The anatomy of a DQG certificate for the fulminate ion (CNO⁻) with N–O at 2.5 Å, (14e, 11o)

The model geometry is linear, with these bond lengths in Å: C–N 1.19; N–O 1.24. From there N–O is set to 2.5 Å, the pieces moving rigidly. H is the Coulomb Hamiltonian of 14 electrons in the 11 natural orbitals of a ¹A₁ CASSCF/cc-pVDZ solution, with 4 inner orbitals (4 a₁) kept full. This finite model is defined by its integrals in double precision, and its lower bounds say nothing about the continuum.

Orbitals (C2v labels; main atomic weights; outer means beyond the valence shells):
1 (b₁), 2 (b₂): O 2pπ
3 (a₁): σ(C–N); C 2s 76%, N 2s 13%
4 (a₁): σ(C–N); C 2p 54%, N 2s 32%
5 (a₁): σ on N; N 2p 59%, N 2s 31%
6 (b₁), 7 (b₂): π(C–N); N 2p 60%, C 2p 40%
8 (b₁), 9 (b₂): π*(C–N); C 2p 58%, N 2p 39%
10 (a₁): partly outer σ
11 (a₁): σ*(C–N); C 2p 38%, N 2s 23%, C 2s 19%

The determinant Φ with occupations |22222220000⟩ lies at −166.9790 hartree. E is H's lowest singlet eigenvalue, in millihartree (mEh) from there, and −E will be called the correlation energy. Which spin and symmetry blocks of the D, Q and G conditions carry the lower bound, and which squares hold its slack?

Energy bounds are rounded outwards (lower ones down, upper ones up). The gaps and percentages that follow come from the printed numbers, except the channels' shares in Φ and Ψ, which are rounded to add up to 100%.

⟨H⟩ is linear in the one- and two-electron density matrices (the moments), so its minimum under conditions that every state obeys is a lower bound, here certified in interval arithmetic. The minimizing moments are called the optimum. With annihilators a, occupations n = a†a and their total N, ⟨B†B⟩ ≥ 0 for any linear combination B of monomials aa (D), a†a† (Q) or a†a (G). For aaa (T1) or a†aa (T2), the three-electron terms cancel in ⟨B†B + BB†⟩ ≥ 0. T2′ is ⟨B†B + CC†⟩ ≥ 0, where C is of type a†aa and B adds single annihilators to it. The moments are spin-invariant, and obey the sum rules ⟨X(N − 14)⟩ = ⟨XS_z⟩ = 0 for X = 1 or a†a. So the 14 electrons form 28 singlet and 63 triplet pairs, and the 8 holes 10 and 18. The singlet operators are P(p,q) = (a_p↑a_q↓ + a_q↑a_p↓)/√2, P(p,p) = a_p↑a_p↓ and C(p,q) = (a†_p↑a_q↑ + a†_p↓a_q↓)/√2, and the triplets are represented by R(p,q) = a_p↑a_q↑ and M(p,q) = a†_p↑a_q↓. Each condition thus splits into a singlet and a triplet channel, which are matrices with a row for each operator.

Full CI (8,412 ¹A₁ functions) gives a state Ψ with the leading weights |22222220000⟩ 0.922, |22222111100⟩ 0.016, |22222022000⟩ 0.012, |22222200200⟩ 0.012, |22220220020⟩ 0.0063, |22212121001⟩ 0.0044 and occupations 2.000, 2.000, 1.993, 1.983, 1.970, 1.945, 1.945, 0.060, 0.060, 0.026, 0.018. Ψ proves E ≤ −154.146 and is numerically exact, so a lower bound's gap to that is its own slack. DQG gives E ≥ −174.4 in 0.9 s, a gap of 20.254 mEh, or 13% of the correlation energy.

The multipliers found write H − L = Σ w B†B, with L the bound and w ≥ 0 in mEh, up to the sum rules and the spin average. So in Φ the squares add up to −L = 174.4 mEh. These are the largest, with the leading terms of each normalized B (all such details are uncertified).
block | terms of B that annihilate Φ | its other terms | w | ⟨B†B⟩ in Φ | product
G singlet A₁ | 0.60 C(4,11) + 0.38 C(6,8) + 0.38 C(7,9) + … | 0.18 C(5,5) − 0.16 C(3,3) + 0.16 C(8,6) + 0.16 C(9,7) − 0.09 C(10,5) + … | 1699 | 0.066 | 112
G triplet A₁ | 0.64 M(4,11) − 0.37 M(3,11) + 0.30 M(6,8) + … | −0.08 M(8,6) − 0.08 M(9,7) − 0.04 M(11,4) + 0.03 M(11,3) + 0.03 M(10,5) + … | 805 | 0.015 | 12.1
Q singlet A₁ | 0.80 P†(3,3) + 0.36 P†(3,4) + 0.28 P†(3,5) + … | 0.07 P†(8,8) + 0.07 P†(9,9) + 0.03 P†(11,11) + … | 686 | 0.012 | 8.23
Q singlet A₁ | 0.66 P†(5,5) + 0.33 P†(4,4) − 0.31 P†(3,4) + … | 0.07 P†(10,10) + 0.07 P†(8,8) + 0.07 P†(9,9) + 0.03 P†(11,11) + … | 409 | 0.015 | 6.14
That is 79% of the sum.

In Ψ they add up to the gap, and the bound would be exact if every B annihilated Ψ. These are the largest there.
block | terms of B that annihilate Φ | its other terms | w | ⟨B†B⟩ in Ψ | product
G singlet A₁ | 0.60 C(4,11) + 0.38 C(6,8) + 0.38 C(7,9) + … | 0.18 C(5,5) − 0.16 C(3,3) + 0.16 C(8,6) + 0.16 C(9,7) − 0.09 C(10,5) + … | 1699 | 0.00094 | 1.60
G singlet A₁ | 0.44 C(11,11) − 0.37 C(5,10) − 0.31 C(10,10) + … | 0.34 C(4,4) − 0.24 C(1,1) − 0.24 C(2,2) − 0.21 C(5,5) + 0.13 C(6,6) + … | 939 | 0.0014 | 1.31
G triplet A₁ | 0.60 M(5,5) − 0.44 M(3,5) + 0.37 M(10,10) + … | −0.02 M(10,5) + … | 412 | 0.0023 | 0.948
G singlet B₁ | 0.77 C(6,11) + 0.46 C(4,8) − 0.38 C(3,8) + … | −0.04 C(8,3) + 0.04 C(8,5) + 0.03 C(11,6) − 0.01 C(10,6) | 503 | 0.0017 | 0.855
That is 23% of the sum.

Each channel's share of those two sums, over all its squares before rounding, and the bound without it:
channel | rows | in Φ | in Ψ | E ≥ without it | factor on the gap
D singlet | 66 | 4% | 6% | −179.1 | ×1.23
D triplet | 55 | < 1% | 1% | −174.4 | ×1.00
Q singlet | 66 | 10% | 12% | −190.8 | ×1.81
Q triplet | 55 | < 1% | 6% | −177.6 | ×1.16
G singlet | 121 | 75% | 54% | −1155 | ×49.4
G triplet | 121 | 11% | 21% | −186.3 | ×1.59

Without the G singlet, the optimum violates G, for example on orbitals 6, 7 [π(C–N)] and 8, 9 [π*(C–N)]. Take B₁ = a†₉↑a₇↑, B₂ = a†₆↑a₈↑ and B₃ = a†₆↓a₈↓.
rounded mean of | Ψ | optimum
B₁†B₁ = n₇↑(1−n₉↑) = n₇↑ − n₇↑n₉↑ | 0.968 | 0.819
B₂†B₂ = (1−n₆↑)n₈↑ = n₈↑ − n₆↑n₈↑ | 0.026 | 0.162
B₃†B₃ = (1−n₆↓)n₈↓ = n₈↓ − n₆↓n₈↓ | 0.026 | 0.162
B₁†B₂ = a†₇↑a₉↑a†₆↑a₈↑ = a†₆↑a†₇↑a₉↑a₈↑ | −0.047 | −0.374
B₁†B₃ = a†₇↑a₉↑a†₆↓a₈↓ = a†₆↓a†₇↑a₉↑a₈↓ | −0.074 | −0.371
B₂†B₃ = a†₈↑a₆↑a†₆↓a₈↓ = −a†₆↓a†₈↑a₈↓a₆↑ | 0.010 | −0.002
For B = B₁ + B₂ + B₃, the last column gives ⟨B†B⟩ = 0.819 + 0.162 + 0.162 − 2×0.374 − 2×0.371 − 2×0.002 = −0.351, against 0.798 in Ψ.

Without the Q singlet, the optimum violates Q, for example on orbitals 6 [π(C–N)] and 8 [π*(C–N)]. Take B₁ = a†₈↑a†₈↓ and B₂ = a†₆↑a†₆↓.
rounded mean of | Ψ | optimum
B₁†B₁ = (1−n₈↑)(1−n₈↓) = 1 − n₈↑ − n₈↓ + n₈↑n₈↓ | 0.957 | 0.951
B₂†B₂ = (1−n₆↑)(1−n₆↓) = 1 − n₆↑ − n₆↓ + n₆↑n₆↓ | 0.014 | 0.012
B₁†B₂ = a₈↓a₈↑a†₆↑a†₆↓ = a†₆↑a†₆↓a₈↓a₈↑ | −0.113 | −0.135
In the last column the cross term's size exceeds the Cauchy–Schwarz limit √(0.951×0.012) = 0.107. For B = B₁ + 6B₂, ⟨B†B⟩ = 0.951 + 36×0.012 − 12×0.135 = −0.237, against 0.105 in Ψ.

Without the G triplet, the optimum violates G, for example on orbitals 5 [σ on N] and 10 [partly outer σ]. Take B₁ = a†₅↑a₅↓ and B₂ = a†₁₀↑a₁₀↓.
rounded mean of | Ψ | optimum
B₁†B₁ = (1−n₅↑)n₅↓ = n₅↓ − n₅↑n₅↓ | 0.0064 | 0.0020
B₂†B₂ = (1−n₁₀↑)n₁₀↓ = n₁₀↓ − n₁₀↑n₁₀↓ | 0.0053 | 0.0015
B₁†B₂ = a†₅↓a₅↑a†₁₀↑a₁₀↓ = a†₅↓a†₁₀↑a₁₀↓a₅↑ | −0.0037 | −0.0042
In the last column the cross term's size exceeds the Cauchy–Schwarz limit √(0.0020×0.0015) = 0.0017. For B = B₁ + B₂, ⟨B†B⟩ = 0.0020 + 0.0015 − 2×0.0042 = −0.0049, against 0.0043 in Ψ.

Without the D singlet, the optimum violates D, for example on orbitals 6 [π(C–N)] and 8, 9 [π*(C–N)]. Take B₁ = a₆↓a₆↑, B₂ = a₈↓a₈↑ and B₃ = a₉↓a₉↑.
rounded mean of | Ψ | optimum
B₁†B₁ = n₆↑n₆↓ | 0.959 | 0.956
B₂†B₂ = n₈↑n₈↓ | 0.017 | 0.016
B₃†B₃ = n₉↑n₉↓ | 0.017 | 0.016
B₁†B₂ = a†₆↑a†₆↓a₈↓a₈↑ | −0.113 | −0.123
B₁†B₃ = a†₆↑a†₆↓a₉↓a₉↑ | −0.011 | −0.005
B₂†B₃ = a†₈↑a†₈↓a₉↓a₉↑ | 0.005 | −0.012
For B = B₁ + 6B₂ + 3B₃, the last column gives ⟨B†B⟩ = 0.956 + 36×0.016 + 9×0.016 − 12×0.123 − 6×0.005 − 36×0.012 = −0.262, against 0.482 in Ψ.

Without the Q triplet, the optimum violates Q, for example on orbitals 6, 7 [π(C–N)] and 8, 9 [π*(C–N)]. Take B₁ = a†₆↑a†₈↑ and B₂ = a†₇↑a†₉↑.
rounded mean of | Ψ | optimum
B₁†B₁ = (1−n₆↑)(1−n₈↑) = 1 − n₆↑ − n₈↑ + n₆↑n₈↑ | 0.0019 | −0.0002
B₂†B₂ = (1−n₇↑)(1−n₉↑) = 1 − n₇↑ − n₉↑ + n₇↑n₉↑ | 0.0019 | −0.0002
B₁†B₂ = a₈↑a₆↑a†₇↑a†₉↑ = a†₇↑a†₉↑a₈↑a₆↑ | −0.0006 | −0.0014
The last column's −0.0002 for B₁ is already impossible, and the cross term makes it worse. For B = B₁ + B₂, ⟨B†B⟩ = −0.0002 − 0.0002 − 2×0.0014 = −0.0032, against 0.0026 in Ψ.

Dropping a single symmetry block of G gives these lower bounds, and factors on the gap.
symmetry | rows | singlet | triplet
A₁ | 43 | −1153 (×49.3) | −185.6 (×1.55)
A₂ | 18 | −177.8 (×1.17) | −174.7 (×1.01)
B₁ | 30 | −183.5 (×1.45) | −174.5 (×1.00)
B₂ | 30 | −183.5 (×1.45) | −174.5 (×1.00)

Adding three-index channels to DQG, one at a time:
added | rows | E ≥ | gap closed | seconds
T1 doublet | 440 | −162.93 | 57% | 2.4
T1 quartet | 165 | −172.78 | 8.0% | 1.2
T2′ doublet | 1342 | −155.089 | 95% | 17
T2′ quartet | 605 | −162.72 | 58% | 2.7
all four | 2552 | −155.088 | 95% | 22